Local energies for a lattice exciton on two tetrahedra that share an edge

The bonds ⟨ij⟩ are 1–2, 1–3, 1–4, 2–3, 2–4, 3–4, 3–5, 3–6, 4–5, 4–6, 5–6. An electron hops with amplitude −t and a hole with −t′. They have energy U on the same site and V on bonded sites. Enclose the lowest eigenvalue E₀ for
  (a) t = 2 on 3–4 and 1 elsewhere; t′ = 3 on 1–2, 3–4, 5–6 and 4 elsewhere; U = −8; V = −2
  (b) t = 2; t′ = 2; U = −3; V = 0

Bounds are rounded outwards (lower ones down, upper ones up). Percentages come from the rounded numbers as printed.

(a) Let ψ depend on the particles' sites, in the order named. No off-diagonal element is positive, so by Perron–Frobenius some ground state is nonnegative and has every symmetry. Up to the site permutations (1 5 2 6), (1 2) and (3 4), the amplitudes (with their weights) are ψ₁ on [1,1] (4), ψ₂ on [1,2] (4), ψ₃ on [1,3] (8), ψ₄ on [1,5] (8), ψ₅ on [3,1] (8), ψ₆ on [3,3] (2), ψ₇ on [3,4] (2). The weight w counts the configurations that share an amplitude. H is symmetric for the squared norm Σ wψ², and ⟨H⟩ = Σ wψ(Hψ)/Σ wψ². On the amplitudes, H acts as
  (Hψ)₁ = −8ψ₁ − 4ψ₂ − 8ψ₃ − 2ψ₅
  (Hψ)₂ = −4ψ₁ − 2ψ₂ − 8ψ₃ − 2ψ₅
  (Hψ)₃ = −4ψ₁ − 4ψ₂ − 6ψ₃ − 8ψ₄ − ψ₆ − ψ₇
  (Hψ)₄ = −8ψ₃ − 4ψ₄ − 2ψ₅
  (Hψ)₅ = −ψ₁ − ψ₂ − 2ψ₄ − 7ψ₅ − 4ψ₆ − 4ψ₇
  (Hψ)₆ = −4ψ₃ − 16ψ₅ − 8ψ₆ − 5ψ₇
  (Hψ)₇ = −4ψ₃ − 16ψ₅ − 5ψ₆ − 2ψ₇
The row sums are −22, −16, −24, −14, −19, −33, −27, so E₀ ≥ −33 (Gershgorin).

For any positive ψ, the lowest level is a weighted average of the entry-by-entry ratios Hψ/ψ, as the overlap of ψ with that nonnegative ground state shows. So the least ratio is a lower bound (Barta), while ⟨H⟩ is an upper bound. ψ = (2, 2, 2, 1, 2, 4, 3) gives Hψ = (−44, −32, −43, −24, −48, −87, −66), with ratios −22, −16, −21.5, −24, −24, −21.75, −22. The least gives E₀ ≥ −24, and ⟨H⟩ = (−352 − 256 − 688 − 192 − 768 − 696 − 396)/(16 + 16 + 32 + 8 + 32 + 32 + 18) = −1674/77 ≤ −21.7402.

ψ = (8, 6, 8, 5, 11, 20, 16) gives Hψ = (−174, −130, −180, −106, −245, −448, −340), with ratios of about −21.75, −21.67, −22.5, −21.2, −22.27, −22.4, −21.25. The least gives E₀ ≥ −45/2 = −22.5, and ⟨H⟩ = (−5568 − 3120 − 11520 − 4240 − 21560 − 17920 − 10880)/(256 + 144 + 512 + 200 + 968 + 800 + 512) = −9351/424 ≤ −22.0542.

ψ = (32, 24, 33, 20, 45, 83, 63) gives Hψ = (−706, −530, −728, −434, −995, −1831, −1393), with ratios of about −22.06, −22.08, −22.06, −21.7, −22.11, −22.06, −22.11. The least gives E₀ ≥ −199/9 ≥ −22.1112, and ⟨H⟩ = (−90368 − 50880 − 192192 − 69440 − 358200 − 303946 − 175518)/(4096 + 2304 + 8712 + 3200 + 16200 + 13778 + 7938) ≤ −22.0627.

Hence −22.1112 ≤ E₀ ≤ −22.0627, a gap of 0.34% of the trial energy's depth below the best unsymmetrized configuration (at −8). Numerically (uncertified) E₀ ≈ −22.0634, so the lower bound has 99% of the slack.

(b) Now
  (Hψ)₁ = −3ψ₁ − 4ψ₂ − 4ψ₃ − 4ψ₅
  (Hψ)₂ = −4ψ₁ − 4ψ₃ − 4ψ₅
  (Hψ)₃ = −2ψ₁ − 2ψ₂ − 4ψ₃ − 4ψ₄ − 2ψ₆ − 2ψ₇
  (Hψ)₄ = −4ψ₃ − 4ψ₄ − 4ψ₅
  (Hψ)₅ = −2ψ₁ − 2ψ₂ − 4ψ₄ − 4ψ₅ − 2ψ₆ − 2ψ₇
  (Hψ)₆ = −8ψ₃ − 8ψ₅ − 3ψ₆ − 4ψ₇
  (Hψ)₇ = −8ψ₃ − 8ψ₅ − 4ψ₆
The row sums are −15, −12, −16, −12, −16, −23, −20, so E₀ ≥ −23.

ψ = (3, 3, 3, 2, 3, 5, 4) gives Hψ = (−45, −36, −50, −32, −50, −79, −68), with ratios of about −15, −12, −16.67, −16, −16.67, −15.8, −17. The least gives E₀ ≥ −17, and ⟨H⟩ = (−540 − 432 − 1200 − 512 − 1200 − 790 − 544)/(36 + 36 + 72 + 32 + 72 + 50 + 32) = −2609/165 ≤ −15.8121.

ψ = (11, 9, 12, 8, 12, 20, 17) gives Hψ = (−165, −140, −194, −128, −194, −320, −272), with ratios of about −15, −15.56, −16.17, −16, −16.17, −16, −16. The least gives E₀ ≥ −97/6 ≥ −16.1667, and ⟨H⟩ = (−7260 − 5040 − 18624 − 8192 − 18624 − 12800 − 9248)/(484 + 324 + 1152 + 512 + 1152 + 800 + 578) = −654/41 ≤ −15.9512.

ψ = (20, 17, 24, 16, 24, 40, 34) gives Hψ = (−320, −272, −382, −256, −382, −640, −544), with ratios of about −16, −16, −15.92, −16, −15.92, −16, −16. The least gives E₀ ≥ −16, and ⟨H⟩ = (−25600 − 18496 − 73344 − 32768 − 73344 − 51200 − 36992)/(1600 + 1156 + 4608 + 2048 + 4608 + 3200 + 2312) ≤ −15.9606.

Hence −16 ≤ E₀ ≤ −15.9606, a gap of 0.30% of the trial energy's depth below the best unsymmetrized configuration (at −3). Numerically E₀ ≈ −15.9608, so the lower bound has over 99% of the slack.